Quantum Max Cut on a graph with 14 vertices and 21 edges

On 14 qubits, hᵢⱼ = (1 − SWAPᵢⱼ)/2 projects on a singlet. Bound the top eigenvalue λ of Σ hᵢⱼ over the 21 edges 1–2, 1–8, 2–3, 2–9, 3–4, 4–5, 4–9, 5–6, 6–7, 6–9, 7–8, 8–9, 9–10, 10–11, 10–12, 10–13, 10–14, 11–12, 11–14, 12–13, 13–14.

Bounds are rounded outwards (lower ones down, upper ones up). Percentages come from the printed bounds, and the share of λ that the matching achieves is rounded down.

Any state's score bounds λ from below. A maximum cut, {1,3,5,7,9,12,14} | {2,4,6,8,10,11,13}, misses 10–11, 10–13, and scores 19/2 as a product state. Singlets on the matching 1–8, 2–3, 4–5, 6–7, 9–10, 11–14, 12–13 leave 1/4 on the other edges, and score 7 + 14/4 = 10.5.

From above, a star of d edges has Σh ≤ (d+1)/2, so the positive parts of 2⟨h⟩ − 1 form a fractional matching. Its dual, yᵢ + yⱼ ≥ 1 with y = 1 on {2,4,6,8,10,11,13} (0 elsewhere), gives λ ≤ (21 + 7)/2 = 14.

Squares of Hermitian operators are nonnegative, and expand by h² = h and {hᵢⱼ, hᵢₖ} = (hᵢⱼ + hᵢₖ − hⱼₖ)/2. Images are under the 64 symmetries generated by (12 14), (11 12)(13 14), (2 8)(3 7)(4 6) and (1 3)(4 8)(5 7).
  (7 − 4(h₁,₂ + h₂,₃) − 2h₂,₉)² = 49 − 28(h₁,₂ + h₂,₃) − 16h₂,₉ − 8h₁,₃ − 4(h₁,₉ + h₃,₉), weight 30, 4 images
  (4 − (h₂,₉ + h₄,₉ + h₆,₉ + h₈,₉) − 2h₉,₁₀)² = 16 − 4.5(h₂,₉ + h₄,₉ + h₆,₉ + h₈,₉) − 8h₉,₁₀ − 0.5(h₂,₄ + h₂,₆ + h₂,₈ + h₄,₆ + h₄,₈ + h₆,₈) − (h₂,₁₀ + h₄,₁₀ + h₆,₁₀ + h₈,₁₀), weight 80
  (4 − h₉,₁₀ − 2(h₁₀,₁₁ + h₁₀,₁₂ + h₁₀,₁₃ + h₁₀,₁₄))² = 16 − 3h₉,₁₀ − 5(h₁₀,₁₁ + h₁₀,₁₂ + h₁₀,₁₃ + h₁₀,₁₄) − (h₉,₁₁ + h₉,₁₂ + h₉,₁₃ + h₉,₁₄) − 2(h₁₁,₁₂ + h₁₁,₁₃ + h₁₁,₁₄ + h₁₂,₁₃ + h₁₂,₁₄ + h₁₃,₁₄), weight 63
  (10 − 5h₁₀,₁₁ − 6(h₁₁,₁₂ + h₁₁,₁₄))² = 100 − 45h₁₀,₁₁ − 51(h₁₁,₁₂ + h₁₁,₁₄) − 15(h₁₀,₁₂ + h₁₀,₁₄) − 18h₁₂,₁₄, weight 7, 4 images
The weighted sum is ≥ 0, with constant 4×30×49 + 80×16 + 63×16 + 4×7×100 = 10968. Dropping non-edges, each coefficient of −h should reach 840:
  8 edges like 1–2: 30×28 = 840
  2–9, 4–9, 6–9, 8–9: 30×16 + 80×4.5 = 840
  9–10: 80×8 + 63×3 = 829, short by 11
  10–11, 10–12, 10–13, 10–14: 63×5 + 7×45 + 2×7×15 = 840
  11–12, 11–14, 12–13, 13–14: 63×2 + 2×7×51 = 840
Since h ≤ 1, λ ≤ (10968 + 11)/840 < 13.0703.

Diagonalization certifies 12.36529 ≤ λ ≤ 12.36530. Measured from the lower end, the stars are 13% off and these squares 5.7%. At level k of a hierarchy, a semidefinite program finds the best sum of squares of degree-k polynomials in Paulis or swaps:
  Pauli level 1 (17 moments): λ ≤ 18.3751, 49% off
  swap level 1 (226 moments, 0.1 s): λ ≤ 12.5395, 1.4% off
  Pauli level 2 (226 moments, 0.2 s): λ ≤ 12.4435, 0.63% off
  swap level 1 plus products of two edges (618 moments, 1 s): λ ≤ 12.36530, <0.001% off

Uncertified ⟨h⟩ at swap level 1 (in brackets, the top eigenstate), for one edge of each symmetry class: 0.69 (0.69) on 1–2, 0.54 (0.54) on 2–9, 0.70 (0.71) on 9–10, 0.33 (0.25) on 10–11, 0.71 (0.75) on 11–12. The relaxation puts 4.125 on the 10 pairs within {10…14}, where a total spin ≥ 1/2 allows (5 − 1)(5 + 3)/8 = 4. That constraint alone gives 12.4211, closing 68% of the gap. Summed before rounding, the relaxation puts 4.125 on 10–11, 10–12, 10–13, 10–14, 11–12, 11–14, 12–13, 13–14, whose top eigenvalue is ≈ 4.000. That constraint alone gives 12.4211, closing 68% of the gap.

Total spin 7 scores 0. For each lower total spin S, the top eigenvalue, and its bound from swap level 1 with ⟨hS²⟩ = S(S+1)⟨h⟩ imposed:
  S = 6, irrep [13,1], dimension 14 − 1 = 13: 3.5; bound 3.501
  S = 5, irrep [12,2], dimension 91 − 14 = 77: 5.927; bound 6.198
  S = 4, irrep [11,3], dimension 364 − 91 = 273: 8.006; bound 8.445
  S = 3, irrep [10,4], dimension 1001 − 364 = 637: 9.693; bound 10.255
  S = 2, irrep [9,5], dimension 2002 − 1001 = 1001: 11.164; bound 11.563
  S = 1, irrep [8,6], dimension 3003 − 2002 = 1001: 12.111; bound 12.380
  S = 0, irrep [7,7], dimension 3432 − 3003 = 429: 12.365; bound 12.461
Only S = 0 and 1 have bounds reaching λ.

By the printed squares alone, the matching achieves 10.5/13.0703 ≥ 80.3% of λ.